Weighted clusters for the SU(3) Heisenberg model on the Union Jack lattice with centred triangles, J = (1, 1, 1, 1)

SU(3) spins, each with three colours, sit on the infinite Union Jack lattice with centred triangles. Its 2D cell has six sites (A, B, C1 to C4), and A(1,0) is A shifted by (1,0) cells. Each cell's 18 bonds form four symmetry classes:
class 1, J₁ = 1: A–A(1,0), A–A(0,1) (making a connected net)
class 2, J₂ = 1: A–B, A–B(1,0), A–B(0,−1), A–B(1,−1) (making a connected net)
class 3, J₃ = 1: A–C1, A–C1(1,0), A–C2, A–C2(1,0), A–C3, A–C3(0,−1), A–C4, A–C4(0,−1) (spokes, making a connected net)
class 4, J₄ = 1: B–C1(0,1), B–C2, B–C3, B–C4(−1,0) (spokes, making four-arm stars)
H = Σ J Pᵢⱼ counts each bond once. Pᵢⱼ swaps two sites' colours. Bound the ground-state energy per site, e.

Bounds are rounded outwards (lower ones down, upper ones up), and a tiny safety margin can shift even round values. Unless stated otherwise, gaps and percentages come from the printed numbers.

Let p₁, p₂, p₃, p₄ be the means of ⟨P⟩ over each class. Then e = (1/3)p₁ + (2/3)p₂ + (4/3)p₃ + (2/3)p₄. The contents of Young diagrams with at most three rows show 8p₃ ≥ −2 on an eight-arm star, 4p₂ + 4p₄ ≥ −2 on an eight-arm star and 4p₁ + 8p₃ ≥ −2 on a twelve-arm star. Multiplying by 1/12, 1/6 and 1/12 and summing gives e ≥ −0.6667.

Any state bounds e from above. These repeat a unit along the given cell vectors, perhaps with commuting or disjoint gates on top, so that interval arithmetic can evaluate them on the infinite lattice.
optimized unit | repeated by | e ≤
twelve unentangled spins | (1,1) (1,−1) | 0.25 + 10⁻⁶
one 10-site and two 1-site clusters | (1,1) (1,−1) | −0.0619
one 10-site and two 1-site clusters joined by three 3-site gates | (1,1) (1,−1) | −0.1122

For Anderson's cluster bound, spread one cell's total couplings, 2 for p₁, 4 for p₂, 8 for p₃ and 4 for p₄, over the matching terms in a cluster, to make an operator W. Averaged over its symmetry copies, ⟨W⟩ = 6e in the ground state, so e ≥ λ/6 for its lowest eigenvalue λ. The weights can be tuned, and other terms added with weights that cancel over equivalent places, since neither changes that average. These are five of 38 clusters tried with tuned weights, each the best trade-off of bound and simplicity in its size range, except IV, picked as a weaker contrast:
I, a triangle with three of its 17 neighbours: A, B, C3, A(0,1), C2, C4
II, A with seven of its 16 neighbours: A, A(−1,0), C1, C2, B, B(0,−1), C3, C3(0,−1)
III, a class-3 bond with seven of its 15 neighbours: A, C1, B(0,−1), A(−1,0), C2, B, C3(0,−1), A(0,−1), C3
IV, B with its eight neighbours: B, A, A(−1,0), A(0,1), A(−1,1), C2, C3, C1(0,1), C4(−1,0)
V, a class-3 bond with nine of its 15 neighbours: A, C1, B(0,−1), A(−1,0), C2, B, C3(0,−1), A(0,−1), C4(0,−1), B(1,−1), C3

The table has certified lower bounds on e, with the number of free weights in brackets. The gap is from a row's best bound to the best trial state's energy, relative to 1.1122, that state's depth below the infinite-temperature energy 1.
cluster | sites | bonds by class | equal weights | tuned weights | added pair terms | added three-site terms | gap | seconds
I | 6 | 1+2+5+2 | −1.2520 | −1.0001 (6) | none free | −1.0001 (11) | 80% | 0.3
II | 8 | 1+4+6+4 | −0.9384 | −0.7929 (4) | none free | −0.7821 (9) | 60% | 0.8
III | 9 | 2+5+7+4 | −1.0785 | −0.7514 (14) | −0.7502 (20) | −0.7253 (57) | 55% | 4
IV | 9 | 4+4+8+4 | −0.8943 | none free | none free | none free | 70% | <0.1
V | 11 | 2+7+9+5 | −0.9249 | −0.6398 (19) | −0.6376 (35) | not run | 47% | 19
On V, tuned weights close 35% of the gap from −0.9249 and added pair terms 0.27%. The 8 sites of II beat the 9 of IV by 0.1122.

Number the sites of III from 1 to 9. Each row's terms share its weight evenly.
for | terms | equal weight | mean in a ground state of that W | tuned weight
p₁ | 1–4 | 1 | −0.113 | 1.152
p₁ | 1–8 | 1 | −0.223 | 0.848
p₂ | 1–3 | 0.8 | 0.875 | 1.667
p₂ | 1–6 | 0.8 | 0.403 | 1.163
p₂ | 3–4 | 0.8 | −0.139 | 0.349
p₂ | 3–8 | 0.8 | −0.677 | 0.515
p₂ | 4–6 | 0.8 | −0.297 | 0.306
p₃ | 1–2 | 8/7 | −0.600 | 1.747
p₃ | 1–5 | 8/7 | 0.470 | 1.934
p₃ | 1–7 | 8/7 | −0.234 | 1.75
p₃ | 1–9 | 8/7 | −0.579 | 1.784
p₃ | 2–4 | 8/7 | −0.597 | 0.191
p₃ | 4–5 | 8/7 | −0.631 | 0.328
p₃ | 7–8 | 8/7 | −1.000 | 0.266
p₄ | 2–3 | 1 | −0.393 | 1.067
p₄ | 3–7 | 1 | −0.675 | 1.1
p₄ | 5–6 | 1 | −0.937 | 0.93
p₄ | 6–9 | 1 | −0.641 | 0.903
Equal weights let p₃ be −1.000 on 7–8 but 0.470 on the equivalent 1–5. Tuning gives these two terms the weights 0.27 and 1.9, and both means become −0.332 in a mixture of the tuned W's lowest states. For the Young diagrams [4,3,2], [3,3,3], [5,3,1], [4,4,1], [5,2,2], W's lowest levels are −4.5081, −4.5073, −4.5072, −4.4605, −4.3908, and no other sector goes below the least of them. With these rounded weights, interval Cholesky factorization proves W ≥ −4.5081, so e ≥ −0.7514.

That optimum still tells apart operators that the lattice makes equivalent. Added terms equalize the sets (a), (b) and (c) in turn, each the best of up to four tried, using four of the six further free weights.
set | added terms | mean just before its turn | weight
(a) | P on 2–7 | 0.824 | −0.2788
(a) | P on 5–9 | 0.881 | 0.2788
(b) | P on 2–8 | 0.274 | −0.0707
(b) | P on 4–7 | 0.282 | −0.0404
(b) | P on 4–9 | 0.333 | 0.1111
(c) | P on 3–9 | 0.571 | 0.0709
(c) | P on 6–7 | 0.533 | −0.0709
The 18 earlier weights are now 1.1543, 0.8457, 1.6565, 1.1514, 0.3482, 0.5147, 0.3292, 1.7381, 1.9168, 1.7607, 1.7982, 0.2154, 0.2574, 0.3134, 1.2188, 1.26, 0.7659, 0.7553. With this rounding, W ≥ −4.5013, so e ≥ −0.7503, a gain of 0.0011. With unrounded weights, the three steps bring 35.3%, 44.4% and 20.3% of the gain. The table's −0.7502 comes from a separate certificate, with all 20 free weights tuned to seven decimals.

The best lower bound is the table's entry for V with added pair terms, whose certificate isn't printed. So −0.6376 ≤ e ≤ −0.1122, which is 0.3622 to 0.8876 below the unentangled state's 0.25.
uncertified mean | optimum of cluster V | best trial state | difference × coefficient in e
p₁ | 0.1440 | 0.5213 | 0.1258
p₂ | 0.0177 | −0.0255 | −0.0288
p₃ | −0.2615 | −0.0790 | 0.2433
p₄ | −0.5229 | −0.2456 | 0.1849
The last column adds up to 0.5252, which differs from cluster V's gap of 0.5254 owing to rounding.

Retuning cluster III, without added terms, at other values of J₄ gives these bounds, beside its uncertified means:
J₄ | e ≥ | p₁ | p₂ | p₃ | p₄
0.25 | −0.5282 | 0.23 | −0.16 | −0.34 | −0.28
0.5 | −0.5912 | 0.29 | −0.14 | −0.34 | −0.44
0.75 | −0.6686 | 0.30 | −0.12 | −0.33 | −0.48
1.25 | −0.8382 | 0.30 | −0.09 | −0.33 | −0.53
1.5 | −0.9290 | 0.26 | −0.06 | −0.31 | −0.56
2 | −1.1265 | 0.07 | 0.02 | −0.23 | −0.64
Used as a trial state at another J₄, the original ground state has energy e + ((2/3)p₄)(J₄ − 1), which can't be below that row's bound. Since e ≤ −0.1122, J₄ = 0.25 gives p₄ ≤ (−0.5282 + 0.1122)/(−0.5) ≤ 0.832.